Flux 0 or π in the spinless t–V model on a chain with four-rings and four sites per cell

Spinless fermions move on an infinite one-dimensional lattice with sites A, B, C and D in each cell. Each cell's bonds, with the far end's cell offset in brackets, are of four types:
  α: A–D
  β: B–D, C–D
  γ: A–A(1)
  δ: D–D(1)
Coordination numbers are 3 for A, 1 for B and C, and 5 for D.

  H = Σ_bonds [−t T_ij + V n_i n_j],

with T_ij = c†_i c_j + h.c. and n_i = c†_i c_i. Here t = 1 and V = 6. In a second model t has the opposite sign on A–D and D–D(1), in every cell. Which has the lower ground-state energy per site e, at n = 1/8, 1/4, 1/2, 5/8 and 3/4 fermions per site?

Bounds are rounded outwards (lower ones down, upper ones up). Gaps come from the printed numbers.

Only the product of signs around a ring matters. The mean diagonal element of the k-th power of the matrix −t_ij sums closed walks of k steps. For k = 2 to 6 it is 2.5, 0, 17.5, 0 and 155.5 in the first model, and 2.5, 0, 13.5, 0 and 83.5 in the second, so rings of four sites tell them apart.

Lower bounds come from Anderson's argument. In a symmetry-averaged state equivalent terms have equal means, so one cell of H − μ Σ n_i has the same mean as any cluster operator h with the same total coefficient for each type of term. That mean is at least the lowest level of h over all particle numbers. The equivalent sites are B ~ C. In the second model the symmetries may change signs of c, so within a type a hopping on a reversed bond counts with a minus sign. The coefficients are optimized on the sites A0 B0 C0 D0 A1 D1, and then on A0 D0 A1 B1 C1 D1 A2 B2 C2 D2 A3 D3 A4, in 2 s a point. Sites are named by position, so B1 is site B of cell 1. Upper bounds are from matrix-product states of bond dimension up to 56. The gap between the two is given relative to the energy that the upper bound gains over uncorrelated sites, filled at random.

For the first model at n = 1/2, with sites numbered from 1 as listed, the coefficients on six sites, at μ = 0.63, round to
  h = −0.9 T_14 − 0.1 T_56 − 2(T_24 + T_34)/2 − T_15 − T_46 + 4.05 n_1 n_4 + 1.95 n_5 n_6 + 12(n_2 n_4 + n_3 n_4)/2 + 6 n_1 n_5 + 6 n_4 n_6 − 0.43 n_1 − 0.2 n_5 − 1.26(n_2 + n_3)/2 − 0.05 n_4 − 0.58 n_6.
With 0, 1, 2, … fermions the lowest levels are about 0.00, −2.36, −2.889, −2.887, −2.884, 5.23, 27.48. The proved minimum gives e ≥ [−2.8894 + 0.63 × 2]/4 ≥ −0.4074. A separate certificate, not shown, has less rounded coefficients, and its own minimum over all particle numbers gives −0.4070.

For the second, the coefficients on six sites, at μ = 0.65, round to
  h = 0.88 T_14 + 0.12 T_56 − 2(T_24 + T_34)/2 − T_15 + T_46 + 4.01 n_1 n_4 + 1.99 n_5 n_6 + 12(n_2 n_4 + n_3 n_4)/2 + 6 n_1 n_5 + 6 n_4 n_6 − 0.43 n_1 − 0.22 n_5 − 1.3(n_2 + n_3)/2 − 0.07 n_4 − 0.58 n_6.
The levels are about 0.00, −2.33, −2.925, −2.927, −2.923, 5.21, 27.40. The proved minimum gives e ≥ [−2.9272 + 0.65 × 2]/4 = −0.4068. A separate certificate with less rounded coefficients gives −0.4066.

The table's other lower bounds, including all those on 13 sites, come from separate certificates that are not shown. Unless stated otherwise, what follows uses the better lower bound in each row.
n | model | lower bound, 6 sites | lower bound, 13 sites | upper bound | uncorrelated sites | gap
1/8 | first | −0.4179 | −0.3235 | −0.2997 | 0.1172 | 5.7%
1/8 | second | −0.3619 | −0.2888 | −0.2655 | 0.1172 | 6.1%
1/4 | first | −0.4878 | −0.3691 | −0.3411 | 0.4688 | 3.5%
1/4 | second | −0.4839 | −0.3712 | −0.3502 | 0.4688 | 2.6%
1/2 | first | −0.4070 | −0.2842 | −0.2258 | 1.8750 | 2.8%
1/2 | second | −0.4066 | −0.2833 | −0.2668 | 1.8750 | 0.77%
5/8 | first | −0.3195 | −0.1214 | −0.1111 | 2.9297 | 0.34%
5/8 | second | −0.3174 | −0.1205 | −0.1102 | 2.9297 | 0.34%
3/4 | first | 1.2363 | 1.3054 | 1.3086 | 4.2188 | 0.11%
3/4 | second | 1.1488 | 1.2657 | 1.2682 | 4.2188 | 0.085%

The second energy minus the first lies, at
  n = 1/8: between −0.2888 + 0.2997 = 0.0109 and −0.2655 + 0.3235 = 0.058, so the first model is lower.
  n = 1/4: between −0.3712 + 0.3411 = −0.0301 and −0.3502 + 0.3691 = 0.0189, so these bounds do not decide. The trial energies differ by −0.0091.
  n = 1/2: between −0.2833 + 0.2258 = −0.0575 and −0.2668 + 0.2842 = 0.0174, so these bounds do not decide. The trial energies differ by −0.041.
  n = 5/8: between −0.1205 + 0.1111 = −0.0094 and −0.1102 + 0.1214 = 0.0112, so these bounds do not decide. The trial energies differ by 0.0009.
  n = 3/4: between 1.2657 − 1.3086 = −0.0429 and 1.2682 − 1.3054 = −0.0372, so the second model is lower.
The 6-site bounds decide none of these. By continuity the two energies cross between n = 1/8 and 3/4.